Exact dimer ground states of a spin-(½, ½, 1, 1) chain with two dimers per cell

Each cell n ∈ ℤ has spins aₙ, bₙ, cₙ and dₙ of lengths ½, ½, 1 and 1 (ħ = 1), in that order. With Tₙ = aₙ + bₙ and Uₙ = cₙ + dₙ,

H = D + λV, D = Σₙ [0.5 Tₙ² + 0.5 Uₙ²], V = Σₙ [dₙ·Tₙ₊₁ − bₙ·Uₙ + bₙ₊₁·Uₙ].

Singlets on these dimers have energy 0. Bracket the range −λ₋ ≤ λ ≤ λ₊ in which no state is lower.

Bounds are rounded outwards (lower ones down, upper ones up), but values after ≈ are rounded to the nearest. Percentages come from the printed bounds.

If C is a spin, or a sum of spins, outside a dimer of total spin T, and has length at most ℓ, then −r T²/2 ≤ C·T ≤ ℓ T²/2, with r = 1 for ℓ = ½ and ℓ + 1 otherwise, the triplet being the worst case. H ≥ 0 as long as each dimer's term in D pays for its terms in λV.

For λ > 0, the terms of V, grouped by dimer, obey dₙ₋₁·Tₙ ≥ −2 Tₙ²/2 and bₙ₊₁·Uₙ − bₙ·Uₙ ≥ −(1 + 1/2) Uₙ²/2, so λ₊ ≥ 1/2. H is also the sum of the translates of

0.5 T₂² + 0.5 U₁² + λ[d₁·T₂ − b₁·U₁ + b₂·U₁],

which on b₁…b₂ first turns negative at |λ| = 0.7600 for total spin ½, 0.6784 for 3/2 and 1.2218 for 5/2 (and no sooner for any other), so λ₊ ≥ 0.678.

Any state with ⟨λV⟩ < 0 wins once |λ| > ⟨D⟩/|⟨V⟩|. Trial states that gained little or nothing are left out. As a product state that repeats every cell, couple c₁ + b₂ (spin 3/2) with d₁ to total spin ½, pointing up, so that ⟨c₁·d₁⟩ = −5/3, ⟨d₁·b₂⟩ = −5/6, ⟨cᶻ₁⟩ = 5/9, ⟨bᶻ₂⟩ = 5/18 and ⟨dᶻ₁⟩ = −1/3; point a₁ up. Per cell this has ⟨D⟩ = 11/9 and ⟨V⟩ = −113/81, so λ₊ ≤ 99/113 ≈ 0.8761. The best state of a finite run, with singlets elsewhere, gives λ₊ ≤ 0.7693 on c₁…b₂ (total spin 1), 0.7264 on a₁…b₂ (1), 0.7077 on c₁…b₃ (1) and 0.7019 on a₁…b₃ (1). Matrix-product states of bond dimension χ give λ₊ ≤ 0.8006/1.1433 ≤ 0.7003 (χ = 8) and 0.8438/1.2080 ≤ 0.6986 (χ = 16). Sharing each term among its copies in a cluster, equally or optimally, gives these lower bounds on λ₊:

best cluster tried of each length | equal shares | optimized | short of 0.6986 by | time
b₁…b₂ | 0.678 | 0.678 | 2.9% | 0.03 s
b₁…c₂ | 0.678 | 0.678 | 2.9% | 0.03 s
b₁…d₂ | 0.523 | 0.680 | 2.7% | 0.06 s
c₁…b₃ | 0.631 | 0.684 | 2.1% | 0.1 s
b₁…b₃ | 0.678 | 0.688 | 1.5% | 0.4 s
b₁…c₃ | 0.678 | 0.688 | 1.5% | 6 s

So 0.688 ≤ λ₊ ≤ 0.6986. The lower bound comes from the row b₁…b₃, and the upper from the state with χ = 16, by separate certificates that are not printed.

For λ < 0, the terms of −V, grouped by dimer, obey −dₙ₋₁·Tₙ ≥ −Tₙ²/2 and bₙ·Uₙ − bₙ₊₁·Uₙ ≥ −(1 + 1/2) Uₙ²/2, so λ₋ ≥ 2/3. H is also the sum of the translates of

0.25 T₂² + 0.25 T₃² + 0.5 U₂² + λ[(1/3) d₁·T₂ + (2/3) d₂·T₃ − b₂·U₂ + b₃·U₂],

which on d₁…b₃ first turns negative at |λ| = 0.8752 for total spin 0, 0.8486 for 1, 0.8528 for 2 and 0.9028 for 3 (and no sooner for any other), so λ₋ ≥ 0.848.

As a product state that repeats every two cells, couple d₁ + a₂ (spin 3/2) with c₁ to total spin ½, pointing down, so that ⟨c₁·d₁⟩ = −5/3, ⟨c₁·a₂⟩ = −5/6, ⟨dᶻ₁⟩ = −5/9, ⟨aᶻ₂⟩ = −5/18 and ⟨cᶻ₁⟩ = 1/3; likewise d₂ + a₃ with c₂, pointing up; point b₁ up and b₂ down. Per cell this has ⟨D⟩ = 11/9 and ⟨V⟩ = 1, so λ₋ ≤ 11/9 ≈ 1.2222. Finite runs give λ₋ ≤ 1.0662 on a₁…b₂ (total spin 1), 0.9697 on c₁…b₃ (1) and 0.9413 on a₁…b₃ (0). Matrix-product states give λ₋ ≤ 1.2897/1.4360 ≤ 0.8982 (χ = 8), 1.1387/1.2790 ≤ 0.8904 (χ = 16) and 1.1521/1.2978 ≤ 0.8878 (χ = 32). Clusters give these lower bounds on λ₋:

best cluster tried of each length | equal shares | optimized | short of 0.8878 by | time
b₁…b₂ | 0.785 | 0.785 | 12% | 0.02 s
a₁…b₂ | 0.750 | 0.827 | 6.8% | 0.03 s
d₁…b₃ | 0.820 | 0.848 | 4.5% | 0.05 s
c₁…b₃ | 0.653 | 0.850 | 4.3% | 0.2 s
b₁…b₃ | 0.785 | 0.861 | 3.0% | 0.7 s
a₁…b₃ | 0.791 | 0.861 | 3.0% | 3 s

So 0.861 ≤ λ₋ ≤ 0.8878. The lower bound comes from the row b₁…b₃, and the upper from the state with χ = 32, by separate certificates that are not printed.